12 repelling beads joined by 18 springs

Classical beads a to l move in a plane. Each of the springs ab, ai, ak, al, bc, bi, cd, ce, de, dj, dl, ef, fg, fh, gh, gj, gk, hi has the energy r²/2, and each of the 66 pairs of beads adds −ln r, r being their distance. Springs can cross. Enclose the lowest energy E₀.

Bounds are rounded outwards (lower ones down, upper ones up), the best c down, and energies in other dimensions up. Unless stated otherwise, gaps come from the printed bounds.

For any w > 0, −ln r ≥ m(w) − wr²/2 with m = (1 + ln w)/2, and equality at w = 1/r². Giving each pair a weight w leaves Σ m(w) plus a quadratic form in the positions, with the matrix Ω = L − L(w), where L is the springs' graph Laplacian and L(w) that of the weights. So Ω ⪰ 0 proves E₀ ≥ Σ m(w).

Equal weights. The degrees are 4, 3, 3, 4, 3, 3, 4, 3, 3, 2, 2, 2, and det(λ − L) = λ(λ − 2)²(λ − 5)(λ² − 7λ + 8)(λ³ − 10λ² + 29λ − 21)². Its lowest nonzero root, 1.08777, must cover the eigenvalue 12w of L(w), so w = 0.09064 (rounded down) and E₀ ≥ −46.23.

Paths. There are 18, 30, 18 pairs at graph distances D = 1, 2, 3. Try w = c/D². By Cauchy–Schwarz a pair's r² is at most D times the sum of r² along a shortest path, so it loads each spring there by c/D, shared equally among such paths. The loads, divided by c, are
bc ef hi: 1 + 4/2 + (9/2)/3 = 4.5
ak al dj dl gj gk: 1 + 4/2 + (7/2)/3 = 4.1667
ab ai cd de fg gh: 1 + 3/2 + 2/3 = 3.1667
bi ce fh: 1 + 2/2 + (5/2)/3 = 2.8333
Loads up to 1 keep Ω ⪰ 0, so c ≈ 0.2222. The unrounded c gives m ≈ −0.2520, −0.9452, −1.3507 and E₀ ≥ −57.21. Testing Ω directly allows c = 0.3591, for −41.37.

Free weights. E is convex in the Gram matrix of the beads, so its minimum in 11 dimensions is easy to find, and its unrounded distances give the best w, here rounded down.
pairs | D | r | w | m | r in 2D
ab ai cd de fg gh | 1 | 1.626 | 0.378 | 0.0136 | 0.97
ak al dj dl gj gk | 1 | 2.119 | 0.222 | −0.2525 | 2.44
bc ef hi | 1 | 2.285 | 0.191 | −0.3277 | 2.32
bi ce fh | 1 | 1.586 | 0.397 | 0.0381 | 1.71
ac ah bd df eg gi | 2 | 3.197 | 0.0978 | −0.6624 | 3.18
ad ag dg | 2 | 3.316 | 0.0909 | −0.6990 | 3.95
be bh cf ci eh fi | 2 | 3.370 | 0.088 | −0.7152 | 3.50
bk cj el fk hj il | 2 | 3.465 | 0.0832 | −0.7433 | 3.12
bl cl ej fj hk ik | 2 | 2.580 | 0.15 | −0.4486 | 1.47
jk jl kl | 2 | 3.375 | 0.0878 | −0.7163 | 4.44
ae af bg cg dh di | 3 | 3.934 | 0.0646 | −0.8698 | 4.10
aj dk gl | 3 | 3.960 | 0.0637 | −0.8768 | 4.85
bf ch ei | 3 | 3.870 | 0.0667 | −0.8538 | 4.02
bj ck ek fl hl ij | 3 | 4.441 | 0.0507 | −0.9909 | 4.47
Ω has the diagonal 2.23, 1.345, 1.345, 2.23, 1.345, 1.345, 2.23, 1.345, 1.345, 0.749, 0.749, 0.749, and exact elimination finds only the positive pivots 2.23, 1.17, 0.819, 1.85, 0.454, 0.422, 1.81, 0.328, 0.003, 0.003, 0.002. So E₀ ≥ −38.33. Weights of 14 digits (0.01 s) give −38.29, and with the best of 150 descents in 2D,
−38.29 ≤ E₀ ≤ −34.81.

Relative to the spring energy, which the virial theorem fixes at 33, the gap is 35% with equal weights, 68% with paths, 20% with the best c and 11% with free weights. The relaxed optimum spans 3 dimensions (numerically), with Σx² = 22.5, 22.5, 11.4 along its principal axes. The trial has Σx² = 29.9, 29.9. Of the gap, from unrounded values, 5.6% is the quadratic form Ω, and the tangents lose 94.4%, led by the rows of bl (38.7%), ab (34.1%) and jk (7.9%). The best energies found in 1D (−19.01) and in 3D (−38.28) obey the same bound.